Moment hierarchy for the spin-1 Heisenberg model on an eight-coordinated trigonal net, J = (0.3, 1)

Spins 1 sit on an infinite eight-coordinated trigonal net. Its 3D cell has six sites (A1 to A6), and A2(−1,0,0) is A2 shifted by (−1,0,0) cells. Each cell's 24 bonds form two symmetry classes:
class 1, J₁ = 0.3: A1–A2, A1–A2(−1,0,0), A1–A3, A1–A3(0,1,0), A2–A4, A2–A4(0,0,−1), A3–A5, A3–A5(0,0,−1), A4–A6, A4–A6(0,1,0), A5–A6, A5–A6(−1,0,0) (making a connected net)
class 2, J₂ = 1: A1–A2(0,0,−1), A1–A2(−1,1,0), A1–A3(0,0,1), A1–A3(−1,1,0), A2–A4(−1,0,0), A2–A4(0,1,−1), A3–A5(−1,0,0), A3–A5(0,1,−1), A4–A6(0,0,1), A4–A6(−1,1,0), A5–A6(0,0,−1), A5–A6(−1,1,0) (making separate nets)
H = Σ J Sᵢ·Sⱼ counts each bond once, with ħ = 1. Bound the ground-state energy per site, e.

Bounds and proved ranges are rounded outwards (lower ends down, upper ends up), and a tiny safety margin can shift even round values. Gaps and percentages come from the printed numbers.

Let c₁, c₂ be the means of ⟨S·S⟩ over each class. Then e = 0.6 c₁ + 2c₂. Squares give a first bound. Their four-spin terms cancel by S×S = iS, and an unbonded pair is given its extreme S·S.
Let S be A1's spin, and L₁ the sum over A2, A2(−1,0,0), A3, A3(0,1,0) and L₂ the sum over A2(0,0,−1), A2(−1,1,0), A3(0,0,1), A3(−1,1,0). For U = −5.98 S − 0.28 L₁ − L₂ + iS×(0.28 L₁ + L₂) and V = 5.98 + S·(0.28 L₁ + L₂),
  0 ≤ U†·U + V² = 107.2812 + 9.8112 S·L₁ + 32.88 S·L₂ + 0.2352 L₁² + 1.68 L₁·L₂ + 3L₂².
On average S·L₁ = 4c₁, S·L₂ = 4c₂, L₁² ≤ 20, L₁·L₂ ≤ 16 and L₂² ≤ 20, so 39.2448 c₁ + 131.52 c₂ ≥ −198.8652.
Multiplying by 0.01521 gives e ≥ −3.02474 + R, with the remainder R = 0.00309 c₁ − 0.00042 c₂ (rounded away from zero). Since c₁ ≥ −2 and c₂ ≤ 1, R ≥ −0.0066. So e ≥ −3.0314.

Any state bounds e from above. These repeat a unit along the given cell vectors, perhaps with commuting or disjoint gates on top, so that interval arithmetic can evaluate them on the infinite lattice.
optimized unit | repeated by | e ≤
six unentangled spins | (1,0,0) (0,1,0) (0,0,1) | −2.6 + 10⁻⁶
six spins with 24 commuting gates exp(−iθSᶻSᶻ), one a bond, in local axes | (1,0,0) (0,1,0) (0,0,1) | −2.8202
one 10-site and one 8-site cluster | (1,1,−3) (1,0,0) (0,1,0) | −2.7131
one 10-site and one 8-site cluster joined by six 3-site gates | (1,0,0) (1,−1,−1) (0,1,−2) | −2.7859

The matrix ⟨P†Q⟩ over any list of operators is positive semidefinite in every state. A ground state averaged over symmetries keeps its energy, so entries can be equated under translations and 12 point operations, and many vanish or coincide by spin symmetries and time reversal. Optimizing over the remaining entries, or moments, is a semidefinite program, whose dual certificate is verified in interval arithmetic. The list is centred on A1, with 1 included, and reach is the sum of an operator's sites' distances from the centre, in bonds. For example, with A1, A2, A2(0,0,−1) as sites 0 to 2, the matrix's real part, summed over components, includes
P \ Q | S₀ | S₁ | S₂ | iS₀×S₁ | iS₀×S₂
S₀ | 2 | c₁ | c₂ | −c₁ | −c₂
S₁ | c₁ | 2 | ⟨S₁·S₂⟩ | c₁ | 0
S₂ | c₂ | ⟨S₁·S₂⟩ | 2 | 0 | c₂
iS₀×S₁ | −c₁ | c₁ | 0 | 4 − c₁ − ⟨(S₀·S₁)²⟩ | 2⟨S₁·S₂⟩ − Re⟨(S₀·S₁)(S₀·S₂)⟩
iS₀×S₂ | −c₂ | 0 | c₂ | 2⟨S₁·S₂⟩ − Re⟨(S₀·S₁)(S₀·S₂)⟩ | 4 − c₂ − ⟨(S₀·S₂)²⟩

rung | operators added (how many) | moments | e ≥ | relative gap to −2.8202 | uncertified c₁, c₂ | seconds
1 | Sᵢ to reach 1 (9) | 15 | −5.2001 | 84% | −2.00, −2.00 | <0.1
2 | Sᵢ·Sⱼ on bonds to reach 1 (8) | 33 | −5.2001 | 84% | −2.00, −2.00 | <0.1
3 | Sᵢ×Sⱼ on bonds to reach 1 (8) | 33 | −3.3487 | 19% | −1.14, −1.33 | <0.1
4 | rank-2 SᵢSⱼ on bonds to reach 1 (8) | 33 | −3.3487 | 19% | −1.14, −1.33 | <0.1
5 | three-spin products to reach 2 (112) | 840 | −3.0176 | 7.0% | −0.96, −1.22 | 0.8
6 | Sᵢ to reach 2 (49); products of spins two steps apart to reach 2 (204) | 2772 | −2.9007 | 2.9% | −0.97, −1.16 | 9
Rank 2 is the symmetric traceless part of the tensor product, and pairs two steps apart get all three products. Three-spin products live on connected triples, as Sᵢ(Sⱼ·Sₖ) and Sᵢ·(Sⱼ×Sₖ). The levels of a four-arm star require 4c₂ ≥ −5, but rungs 1, 2, 3 and 4 have −8.00, −8.00, −5.32 and −5.32. Rung 5 has −4.88. Here and below, a list inherits the bound of any list that it contains, where that is higher than its own solve gave.

Starting from rung 5's −3.0176, each group of operators is either dropped or extended by one shell, and the extensions' gains were used to choose rung 6:
operators | e ≥ if dropped | next reach (how many) | moments | e ≥ if extended
Sᵢ | −3.3346 | 2 (49) | 2324 | −2.9849
Sᵢ·Sⱼ on bonds | −3.0782 | 3 (64) | 1518 | −3.0104
Sᵢ×Sⱼ on bonds | −4.5628 | 3 (64) | 1918 | −2.9887
rank-2 SᵢSⱼ on bonds | −3.0177 | 3 (64) | 2318 | −3.0176
products of spins two steps apart | absent | 2 (204) | 2772 | −2.9468
three-spin products | −3.3487 | not run | – | –
Dropping Sᵢ×Sⱼ on bonds costs most, 1.5452 or 783% of that rung's gap. Of the extensions that were run, that of products of spins two steps apart gains most, 0.0708 or 36% of that rung's gap.

Rung 6 raises the −3.0314 worked out above to −2.9007, with a separate certificate that isn't printed. So −2.9007 ≤ e ≤ −2.8202, which is 0.2202 to 0.3007 below the unentangled state's −2.6. Quantum Monte Carlo on 1296 sites at temperature 1/20 gives an uncertified −2.8407 ± 0.0007, 75% of the way from the lower bound to the upper. Minimizing and maximizing a mean under rung 5 and e ≤ −2.8202 bounds it too.
symmetry-averaged mean | rung 6, uncertified | best trial state | proved range
c₁ | −0.968 | −0.970 | −1.179 to −0.533
c₂ | −1.160 | −1.119 | −1.251 to −1.056
S·S on A1–A5(−1,1,0) (2 steps) | 0.916 | not run | ≥ 0.285
S·S on A1–A5 (2 steps) | 0.915 | not run | ≥ 0.262
S·S on A1–A6(−1,1,0) (3 steps) | −0.912 | not run | not run
S·S on A1–A6(−1,0,0) (3 steps) | −0.959 | not run | not run

At other values of J₁, rung 5 and a state with commuting gates, its repeating unit and angles chosen afresh for each row, give these bounds, beside the rung's uncertified means:
J₁ | e ≥ | e ≤ | relative gap | c₁ | c₂ | S·S on A1–A5(−1,1,0)
−0.3 | −2.8340 | −2.4474 | 16% | 0.58 | −1.24 | −0.67
−0.1 | −2.6084 | −2.3239 | 12% | 0.55 | −1.25 | −0.67
0.1 | −2.6576 | −2.4432 | 8.8% | −0.83 | −1.25 | 0.95
0.5 | −3.4159 | −3.2167 | 6.2% | −1.03 | −1.19 | 0.99
0.7 | −3.8381 | −3.6264 | 5.8% | −1.08 | −1.16 | 1.00
1.1 | −4.7262 | −4.4712 | 5.7% | −1.14 | −1.11 | 1.00